Quantum Max Cut on a graph with 7 vertices and 13 edges

On 7 qubits, hᵢⱼ = (1 − SWAPᵢⱼ)/2 projects on a singlet. Bound the top eigenvalue λ of Σ hᵢⱼ over the 13 edges 1–2, 1–3, 2–3, 3–4, 3–5, 3–6, 3–7, 4–5, 4–6, 4–7, 5–6, 5–7, 6–7.

Bounds are rounded outwards (lower ones down, upper ones up). Percentages come from the printed bounds, and the share of λ that the matching achieves is rounded down.

Any state's score bounds λ from below. A maximum cut, {1,2,5,6,7} | {3,4}, misses 1–2, 3–4, 5–6, 5–7, 6–7, and scores 8/2 as a product state. Singlets on the matching 1–3, 4–6, 5–7 leave 1/4 on the other edges, and score 3 + 10/4 = 5.5.

From above, a star of d edges has Σh ≤ (d+1)/2, so the positive parts of 2⟨h⟩ − 1 form a fractional matching. Its dual, yᵢ + yⱼ ≥ 1 with y = 1/2 on every vertex, gives λ ≤ (13 + 3.5)/2 = 8.25.

Squares of Hermitian operators are nonnegative, and expand by h² = h and {hᵢⱼ, hᵢₖ} = (hᵢⱼ + hᵢₖ − hⱼₖ)/2. Images are under the 48 symmetries generated by (6 7), (4 5), (5 6) and (1 2).
  (7 − 4(h₃₄ + h₃₅ + h₃₆ + h₃₇))² = 49 − 16(h₃₄ + h₃₅ + h₃₆ + h₃₇) − 8(h₄₅ + h₄₆ + h₄₇ + h₅₆ + h₅₇ + h₆₇), weight 3
  (7 − 4(h₃₄ + h₄₅ + h₄₆ + h₄₇))² = 49 − 16(h₃₄ + h₄₅ + h₄₆ + h₄₇) − 8(h₃₅ + h₃₆ + h₃₇ + h₅₆ + h₅₇ + h₆₇), weight 3, 4 images
  (3 − 2(h₁₂ + h₁₃ + h₂₃))² = 9 − 6(h₁₂ + h₁₃ + h₂₃), weight 28
The weighted sum is ≥ 0, with constant 3×49 + 4×3×49 + 28×9 = 987. Each coefficient of −h should reach 168:
  1–2: 28×6 = 168
  1–3, 2–3: 28×6 = 168
  3–4, 3–5, 3–6, 3–7: 2×3×16 + 3×3×8 = 168
  4–5, 4–6, 4–7, 5–6, 5–7, 6–7: 3×3×8 + 2×3×16 = 168
So λ ≤ 987/168 = 5.875.

Diagonalization certifies 5.49999 ≤ λ ≤ 5.50001. Measured from the lower end, the stars are 50% off and these squares 6.8%. At level k of a hierarchy, a semidefinite program finds the best sum of squares of degree-k polynomials in Paulis or swaps:
  Pauli level 1 (5 moments): λ ≤ 6.2501, 14% off
  swap level 1 (14 moments): λ ≤ 5.8751, 6.8% off
  Pauli level 2 (14 moments): λ ≤ 5.8751, 6.8% off
  swap level 2 (21 moments, 0.2 s): λ ≤ 5.50001, <0.001% off

Uncertified ⟨h⟩ at swap level 1 (in brackets, one of several top eigenstates, symmetrized), for one edge of each symmetry class: 1.00 (0.64) on 1–2, 0.25 (0.43) on 1–3, 0.44 (0.39) on 3–4, 0.44 (0.41) on 4–5. The relaxation puts 4.375 on the 10 pairs within {3…7}, where a total spin ≥ 1/2 allows (5 − 1)(5 + 3)/8 = 4. That constraint alone gives 5.50001, closing over 99% of the gap. Summed before rounding, the relaxation puts 4.375 on 3–4, 3–5, 3–6, 3–7, 4–5, 4–6, 4–7, 5–6, 5–7, 6–7, whose top eigenvalue is ≈ 4.000. That constraint alone gives 5.50001, closing over 99% of the gap.

Total spin 7/2 scores 0. For each lower total spin S, the top eigenvalue, and its bound from swap level 1 with ⟨hS²⟩ = S(S+1)⟨h⟩ imposed:
  S = 5/2, irrep [6,1], dimension 7 − 1 = 6: 3.5; bound 3.501
  S = 3/2, irrep [5,2], dimension 21 − 7 = 14: 5; bound 5.024
  S = 1/2, irrep [4,3], dimension 35 − 21 = 14: 5.5; bound 5.737
Only S = 1/2 has a bound reaching λ.

By the printed squares alone, the matching achieves 5.5/5.875 ≥ 93.6% of λ.